SiH₃ torsion in (trichloromethyl)silane: the A–E splitting

The SiH₃ group of (trichloromethyl)silane (SMILES [SiH3]C(Cl)(Cl)Cl) turns about its Si–C bond. In cm⁻¹, on 2π-periodic functions,

H = −2.84 d²/dφ² + V, V = 1533(1 − cos 3φ)/2 + 15(1 − cos 6φ)/2.

V was fitted to MP2/def2-TZVP energies along a relaxed scan, and F = 2.84 comes from the reduced moment of inertia; the rounded numbers define H.

H mixes the waves exp(imφ) only within a class of m modulo 3. Let E_A and E_E be the lowest levels for m ≡ 0 and m ≡ 1, and bound δ = E_E − E_A. All claims are about this model, not about experiment.

Bounds, including derived ones, are rounded outwards (lower ones down, upper ones up). Widths, ratios and the difference of two Ritz values come from the printed numbers.

With c = cos 3φ, V = 781.5 − 766.5c − 15c² ≥ 0. The positive function exp(bc) has local energy Hψ/ψ = V + 25.56(bc − b²(1 − c²)). At b = 3.8 that is 412.4136 − 669.372c + 354.0864c², least at c = 0.945, so by Barta's inequality both levels are at least 96.06.

In plane waves the diagonal is 2.84m² + 774, and m is coupled to m ± 3 by −383.25 and to m ± 6 by −3.75. For E_E keep the 7 waves m = −8, −5, −2, 1, 4, 7, 10, whose diagonal entries are 955.76, 845, 785.36, 776.84, 819.44, 913.16, 1058. The lowest eigenvector of this block is about (0.163, 0.355, 0.516, 0.552, 0.442, 0.264, 0.108), and gives E_E ≤ 107.1.

Since V ≥ 0 and E_E ≤ 107.1, on the omitted waves H − E_E is at least the diagonal matrix 2.84m² − 107.1, which is 236.54 at m = −11, 372.86 at m = 13, 449.54 at m = −14 and 619.94 at m = 16, and larger beyond. Eliminating them (a Schur complement) therefore takes at most Σₘ H_am H_mb/(2.84m² − 107.1) from the block, as a matrix in a and b. The corners lose 383.25²/236.54 + 3.75²/449.54 = 620.99 at m = −8 and 383.25²/372.86 + 3.75²/619.94 = 393.95 at m = 10; the off-diagonal entries beside them lose 6.08 and 3.85, and the diagonal loses 0.0595 at m = −5 and 0.0377 at m = 7. With 23.9 subtracted from its diagonal, the lowered block has the positive pivots 310.9, 333.5, 310.1, 268.4, 234.7, 245.6, 10. So E_E ≥ 23.9.

Keeping more waves of least |m| in each class gives (fewer than 3 do not bound δ, and are left out):

waves | E_A | E_E | δ | width/final δ | time
3 | ≤ 242.8 | ≤ 245.4 | no bound | – | 3 ms
5 | [−773, 135] | [−2427, 137] | [−2562, 910] | 4.5×10¹³ | 20 ms
7 | [64.4, 106.2] | [23.9, 107.1] | [−83, 43] | 1.6×10¹² | 30 ms
9 | [97.3, 100.1] | [96.3, 100.4] | [−3.8, 3.1] | 9.0×10¹⁰ | 50 ms
11 | [99.00, 99.19] | [98.95, 99.22] | [−0.24, 0.22] | 6.0×10⁹ | 70 ms
13 | [99.0893, 99.0979] | [99.086, 99.101] | [−0.012, 0.012] | 3.1×10⁸ | 90 ms
15 | [99.09266, 99.09297] | [99.09257, 99.09310] | [−0.00040, 0.00044] | 1.1×10⁷ | 100 ms
17 | [99.0927579, 99.0927655] | [99.092755, 99.092771] | [−1.1×10⁻⁵, 1.4×10⁻⁵] | 320000 | 200 ms
19 | [99.09275997, 99.09276012] | [99.09275993, 99.09276023] | [−1.9×10⁻⁷, 2.6×10⁻⁷] | 5800 | 200 ms
21 | [99.0927600101, 99.0927600121] | [99.0927600096, 99.0927600141] | [−2.5×10⁻⁹, 4.0×10⁻⁹] | 84 | 200 ms
23 | [99.092760010490, 99.092760010511] | [99.092760010562, 99.092760010612] | [0.51×10⁻¹⁰, 1.22×10⁻¹⁰] | 0.92 | 300 ms
25 | [99.09276001049390, 99.09276001049407] | [99.09276001057094, 99.09276001057138] | [7.687×10⁻¹¹, 7.748×10⁻¹¹] | 0.0079 | 300 ms
27 | [99.0927600104939284, 99.0927600104939296] | [99.0927600105710099, 99.0927600105710130] | [7.70803×10⁻¹¹, 7.70846×10⁻¹¹] | 5.6×10⁻⁵ | 400 ms

With 3 waves the omitted floor, 102.24 at |m| = 6, is not above the rounded upper bound 242.8, so E_A has no Schur bound. Barta's bound misses E_A by 3.0, or 3.9×10¹⁰ times δ, and the Schur bound overtakes it with 9 waves. The two levels' brackets separate with 23 waves. The difference of two Ritz values is no bound: with 21 waves it is 2.0×10⁻⁹. For (trichloromethyl)silane the splitting is 2.3108 to 2.3110 Hz, 2.71×10⁻¹¹ of the free rotor's value 2.84 cm⁻¹.

Changing one thing at a time:

change | waves | E_A | δ | lower end/7.70803×10⁻¹¹
cos 6φ term dropped | 27 | [97.349, 97.350] | [9.01516×10⁻¹¹, 9.01529×10⁻¹¹] | 1.17
coefficient 1533 lowered to 1300 | 25 | [91.390, 91.391] | [7.806×10⁻¹⁰, 7.807×10⁻¹⁰] | 10.1
coefficient 1533 raised to 1800 | 29 | [107.24, 107.25] | [6.601×10⁻¹², 6.602×10⁻¹²] | 0.0856

Without the term in cos 6φ H is Mathieu's operator with q = 1533/25.56 ≈ 59.9765. The deep-well formula 153.36·√(2/π)·q^(3/4)·exp(−4√q) gives 9.282×10⁻¹¹, which is 1.03 times the certified 9.01516×10⁻¹¹.

Gaps and ratios use the printed bounds unless stated. Intermediate decimals and uncertified values are each rounded from full precision. The final splitting is the row with 27 waves.